Torsional levels of 3-chloro-2-methylpropene

Let φ be the Cl–C–C–C(also bonded to H and H) dihedral angle of 3-chloro-2-methylpropene (SMILES C=C(C)CCl). In cm⁻¹, on 2π-periodic functions,

H = −(d/dφ)F(d/dφ) + V, F = 0.909 + 0.003 cos φ + 0.143 cos 2φ,
V = 672 + 12 cos φ + 223 cos 2φ − 537 cos 3φ − 2 cos 4φ + 5 cos 5φ.

V was fitted to MP2/def2-TZVP energies along a relaxed scan (rms error 20 cm⁻¹), and F to the inverse reduced moment of inertia; the rounded numbers define H. Let E₀ < E₁ < … be the levels whose states are even in φ. Bound the ground level E₀ and the spacings above it, and find what they prove about the shape of 3-chloro-2-methylpropene. All claims are about this model, not about experiment.

Bounds, including derived ones, the tabulated min U and any figure marked "at least" or "at most", are rounded outwards (lower ones down, upper ones up). Percentages come from the printed numbers.

Between 0° and 180°, V peaks at 55° (1123.3) and 180° (1413.0). The well at 0° has V = 373.000 and V″ = 3836.00, so its harmonic quantum is √(2·1.05500·3836.00) = 89.966 and its harmonic ground level 417.983. The well at 116° has V = 0.754 and V″ = 5363.10, so its harmonic quantum is √(2·0.818424·5363.10) = 93.694 and its harmonic ground level 47.601.

For any S(φ), Barta's inequality with exp S gives E₀ ≥ min U, where U = V − (FS′)′ − FS′². A cosine series S makes U a polynomial in cos φ, whose minimum is checked by Sturm's theorem.

S = −17.8 cos φ − 10.3 cos 2φ gives U ≈ 345.9 − 337.1 cos φ + 291.7 cos 2φ − 233.3 cos 3φ + 196.9 cos 4φ + 31.5 cos 5φ + 15.2 cos 6φ, with the minima 30.7 at 38° and 28.0 at 116°.

S = −9.694 cos φ − 7.354 cos 2φ + 3.864 cos 3φ gives a U with the minima 368 at 0°, 46.712 at 110° and 46.708 at 121°.

S = −17.239 cos φ − 12.3476 cos 2φ + 1.8395 cos 3φ − 0.6052 cos 4φ gives a U with the minima 46.897 at 38°, 46.892 at 110° and 46.893 at 121°.

cosines in S | best min U found | distance to the upper bound 47.264290, relative to the zero-point energy 46.5 | time
1 | 0.7 | 100% | 60 ms
2 | 28.0 | 41% | 90 ms
3 | 46.70 | 1.2% | 100 ms
4 | 46.89 | 0.80% | 200 ms
6 | 47.243 | 0.046% | 400 ms
8 | 47.2627 | 0.0034% | 600 ms
12 | 47.264247 | 9.2×10⁻⁵% | 1.2 s

Excited levels need another argument. Keep cos mφ for m ≤ M. Within the omitted waves H ≥ 0.765m², and only the first 5 of them couple back, so a finite matrix bounds every level from below. That floor passes E₅ only from m ≈ √(417.1/0.765) = 23.4. The upper ends are Ritz values, and the results after this table use M = 48. Rows that would repeat the one above are left out.

M | E₀ | E₅ | time
12 | [−54, 54] | [221, 636] | 10 ms
18 | [43.8, 47.7] | [276, 494] | 10 ms
24 | [47.250, 47.272] | [357, 418] | 20 ms
30 | [47.264258, 47.264319] | [417.120906, 417.120908] | 30 ms
36 | [47.264289, 47.264290] | [417.120906, 417.120907] | 30 ms

In this table Barta's bound with 4 cosines is passed at M = 24. The lowest harmonic level, 47.601, is too high by at least 0.33.

With E₁ in [139.2117, 139.2118], the spacing E₁ − E₀ is 91.947 to 91.948. The same truncation works in the other sector, where the bounds are subtracted before rounding. Among sin mφ, the lowest level is at most 3×10⁻⁹ above E₀. E₀ is about 1076.0 below the lowest peak, at 55°.

Which levels belong to the well at 0°? A Ritz vector's residual, over the certified distance to the neighbouring levels, bounds the error in any probability (Davis–Kahan), here by 0.0003. The weights from 0° to 55°, with its symmetric images, are:

level | energy | weight
E₀ | [47.264289, 47.264290] | ≤ 0.001
E₁ | [139.2117, 139.2118] | ≤ 0.001
E₂ | [229.3644, 229.3645] | ≤ 0.001
E₃ | [317.6549, 317.6550] | ≤ 0.001
E₄ | [404.0069, 404.0070] | ≤ 0.001
E₅ | [417.120906, 417.120907] | ≥ 0.999

So E₅ is the first of these levels to lie mostly in that range, and it is below the well's rim, 1123.3. That conformer of 3-chloro-2-methylpropene is 369.85 to 369.86 cm⁻¹ above the ground level. Against the well at 116°, the minima alone would say 372.25, and the harmonic levels 370.38.

Gaps and ratios use the printed bounds unless stated. Intermediate decimals and uncertified values are each rounded from full precision.